Lattice gas on the strained honeycomb lattice, with a hard core, V₃, V₄ and V₄′

The infinite strained honeycomb lattice has sites (0,0), (0,2), repeated with periods (1,3) and (−1,3), with metric R² = 4x² + y². Each site has an occupation n = 0 or 1, and H = Σ V nᵢnⱼ, counting each pair once, with couplings labelled by symmetry class. No two particles may form a pair of class 1 or 2.

class | R² | example | pairs per site
1 | 4 | (0,0) to (0,2) | 1/2
2 | 5 | (1,−1) to (0,0) | 1
3 | 13 | (0,0) to (1,3) | 2
4 | 16 | (0,0) to (2,0) | 1
4′ | 16 | (0,−4) to (0,0) | 1/2

Bound the least energy per site E₀ at each density θ from 0 to close packing, for (V₃, V₄, V₄′) = (8, −3, −3), (5, −1, 4), (4, 4, −1) and (8, 7, 1).

With spatial averages θ = ⟨n⟩ and P = ⟨nᵢnⱼ⟩, the energy per site is E = 2V₃P₃ + V₄P₄ + (1/2)V₄′P₄′. An inequality that holds in every state of a small cluster can be averaged over all the cluster's symmetry images. That makes it a linear constraint on these moments in any configuration, periodic or not. Below, a, b, c, … are the values on a cluster's sites, in order, and brackets give the classes of their pairs. Coexisting domains of two structures attain the chord between their points (θ, E). Kanamori's method proves a chord to be E₀ by writing E minus the chord as a sum of nonnegative terms.

For (8, −3, −3), E = 16P₃ − 3P₄ − (3/2)P₄′. A search of periodic cells suggests these structures, with moments (θ, P₃, P₄, P₄′):
I: the empty lattice; (0, 0, 0, 0); E = 0
II: particles only where y ≡ 0, 5 mod 9 (6-site cell); (1/3, 0, 1/3, 1/3); E = −3/2
III: particles only where y ≡ 0 mod 3 (2-site cell); (1/2, 1/2, 1/2, 0); E = 13/2

On the pair a (0,0), b (2,0) [in class 4], L₁ = ⟨b(1−a)⟩ = θ − P₄ ≥ 0.
On the triangle a (1,−1), b (0,0), c (1,3) [ab excluded; bc in class 3; ac in 4′], the integer N = a+b−c has ⟨N⟩ = θ and ⟨N²⟩ = 3θ − 2P₃ − 2P₄′, so N(N−1) ≥ 0 gives L₂ = θ − P₃ − P₄′ ≥ 0.
Chord I–II is exact, as E + (9/2)θ = 3L₁ + (3/2)L₂ + (35/2)P₃ ≥ 0.
On (1,−1), (0,0), (0,2) [ab, bc excluded; ac in 3], (a+b+c−1)(a+b+c−2) ≥ 0 gives L₃ = 1 − 3θ + P₃ ≥ 0.
Chord II–III is exact, as E − (48θ − 35/2) = 3L₁ + (3/2)L₂ + (35/2)L₃ ≥ 0.
Also 1/2 − θ = (1/2)L₂ + (1/2)L₃ + (1/2)P₄′, so III is close-packed.

So at chemical potential μ the ground state has θ = 1/3 for −9/2 < μ < 48. A linear program at fixed θ also bounds E₀, starting from the range that the one-site moment leaves each term alone (Fréchet's inequalities). The table gives its bound at the θ of II and III as larger clusters are admitted, and the worst gap there, relative to |E| = 13/2 of III.

θ | 1/3 | 1/2 | gap
each term alone (Fréchet) | −3/2 | −9/4 | 135%
plus L on ≤ 3 sites | −3/2 | 13/2 | 0

For (5, −1, 4), E = 10P₃ − P₄ + 2P₄′. The candidates are:
I: θ = 0, E = 0
IV: particles only where y ≡ 0 mod 6 (4-site cell); (1/4, 0, 1/4, 0); E = −1/4
II: θ = 1/3, E = 1/3
III: θ = 1/2, E = 9/2

Chord I–IV is exact, as E + θ = L₁ + 10P₃ + 2P₄′ ≥ 0.
On a (1,−1), b (0,0), c (0,2), d (1,3) [ab, bc, cd excluded; ac, bd in 3; ad in 4′], N = a+b+c+d has ⟨N⟩ = 4θ and ⟨N²⟩ = 4θ + 4P₃ + 2P₄′, so (N−1)(N−2) ≥ 0 gives L₄ = 1 − 4θ + 2P₃ + P₄′ ≥ 0.
Chord IV–II is exact, as E − (7θ − 2) = L₁ + 2L₄ + 6P₃ ≥ 0.
Chord II–III is exact, as E − (25θ − 8) = L₁ + 6L₃ + 2L₄ ≥ 0.
So θ = 1/4 for −1 < μ < 7 and θ = 1/3 for 7 < μ < 25.

For (4, 4, −1), E = 8P₃ + 4P₄ − (1/2)P₄′. The candidates are:
I: θ = 0, E = 0
V: particles only at (0,0), (2,2), with periods (2,6), (−2,6) (8-site cell); (1/4, 0, 0, 1/4); E = −1/8
II: θ = 1/3, E = 7/6
VI: particles only where 6x + y ≡ 0, 3, 11, 14, 15, 23 mod 24 (16-site cell); (3/8, 1/8, 1/4, 1/4); E = 15/8
VII: particles only at (1,−7), (−1,−3), (1,−3), (3,−3), (0,0), (4,0), (2,2), (−1,3), (1,5), (3,5), (0,8), (2,8), with periods (6,0), (3,15) (30-site cell); (2/5, 1/5, 4/15, 1/5); E = 77/30
III: θ = 1/2, E = 6

Chord I–V is exact, as E + (1/2)θ = (1/2)L₂ + (17/2)P₃ + 4P₄ ≥ 0.
On a (−1,−1), b (1,−1), c (0,0), d (0,2) [ac, bc, cd excluded; ad, bd in 3; ab in 4], N = a+b+c+d has ⟨N⟩ = 4θ and ⟨N²⟩ = 4θ + 4P₃ + 2P₄, so (N−1)(N−2) ≥ 0 gives L₅ = 1 − 4θ + 2P₃ + P₄ ≥ 0.
Chord V–II is exact, as E − ((31/2)θ − 4) = (1/2)L₂ + 4L₅ + (1/2)P₃ ≥ 0.
Chord II–VI is exact, as E − (17θ − 9/2) = (1/2)L₂ + (1/2)L₃ + 4L₅ ≥ 0.
On a (0,−4), b (2,−4), c (1,−3), d (1,−1), e (0,0), f (2,0), g (0,2), k (2,2), l (1,3), add these lines, whose means follow the arrows:
  2l − (d + g + k) − 2(a + b + e + f) − 3c → −12θ
  2(ce + cf) + ad + bd − (dg + dk + el + fl) → 2P₃
  ab + ef + gk → 3P₄
  ae + bf − 4dl → −2P₄′
  ag + bk − 2cl → 0, in a further class 8, with R² = 36
Over 85 allowed states the least sum is −4, so L₆ = 4 − 12θ + 2P₃ + 3P₄ − 2P₄′ ≥ 0.
Chord VI–VII is exact, as E − ((83/3)θ − 17/2) = L₂ + (19/6)L₄ + (4/3)L₆ ≥ 0.
On (1,−1), (0,0), (2,0) [ab, ac excluded; bc in 4], (a+b+c−1)(a+b+c−2) ≥ 0 gives L₇ = 1 − 3θ + P₄ ≥ 0.
On a (0,−4), b (2,−4), c (−1,−3), d (1,−3), e (3,−3), f (−1,−1), g (1,−1), k (3,−1), l (−2,0), m (0,0), o (2,0), p (4,0), r (−2,2), s (0,2), t (2,2), u (4,2), v (−1,3), w (1,3), β (3,3), γ (−1,5), ζ (1,5), η (3,5), κ (0,6), ξ (2,6), add:
  −(c + e + f + g + k + l + p + r + u + v + w + β + γ + η) − 2(d + m + o + s + t + ζ) → −26θ
  cl + ep + rγ + uη − (af + bk + fr + gs + gt + ku + lv + mw + ow + pβ + vκ + βξ) → −8P₃
  ab + fg + gk + lm + mo + op + rs + st + tu + vw + wβ + κξ → 12P₄
  −2(am + bo + fv + kβ + sκ + tξ) − 4gw → −16P₄′
Over 62,507 allowed states the least sum is −12, so L₈ = 6 − 13θ − 4P₃ + 6P₄ − 8P₄′ ≥ 0.
Chord VII–III is not proved: E − ((103/3)θ − 611/54) = (49/9)L₂ + (395/54)L₄ + (20/9)L₇ + (8/27)L₈ ≥ 0 falls 4/27 short, at moments (4/9, 1/3, 1/3, 1/9) for which no structure was found.
So θ = 1/4 for −1/2 < μ < 31/2, θ = 1/3 for 31/2 < μ < 17 and θ = 3/8 for 17 < μ < 83/3. This leaves out the structures next to an unproved chord. At θ = 1/2 the linear program's bound, with Fréchet's inequalities always kept, drops from 6 to 191/32 without L₂ and 17/3 without L₇. No other single L matters there.

For (8, 7, 1), E = 16P₃ + 7P₄ + (1/2)P₄′. The candidates are:
I: θ = 0, E = 0
VIII: particles only where 3x + 2y ≡ 0, 10 mod 12 (8-site cell); (1/4, 0, 0, 0); E = 0
II: θ = 1/3, E = 5/2
VI: θ = 3/8, E = 31/8
VII: θ = 2/5, E = 31/6
III: θ = 1/2, E = 23/2

Chord I–VIII is exact, as E = 16P₃ + 7P₄ + (1/2)P₄′ ≥ 0.
Chord VIII–II is exact, as E − (30θ − 15/2) = (1/2)L₄ + 7L₅ + P₃ ≥ 0.
Chord II–VI is exact, as E − (33θ − 17/2) = L₃ + (1/2)L₄ + 7L₅ ≥ 0.
Chord VI–VII is exact, as E − ((155/3)θ − 31/2) = L₃ + (31/6)L₄ + (7/3)L₆ ≥ 0.
Chord VII–III is not proved: E − ((190/3)θ − 1103/54) = (79/9)L₃ + (251/54)L₄ + (35/9)L₇ + (14/27)L₈ ≥ 0 falls 7/27 short, at moments (4/9, 1/3, 1/3, 1/9) for which no structure was found.
So θ = 1/4 for 0 < μ < 30, θ = 1/3 for 30 < μ < 33 and θ = 3/8 for 33 < μ < 155/3. This leaves out the structures next to an unproved chord. At θ = 1/2 the linear program's bound drops from 23/2 to 131/12 without L₇. No other single L matters there.

The searches whose results were kept took 2 s.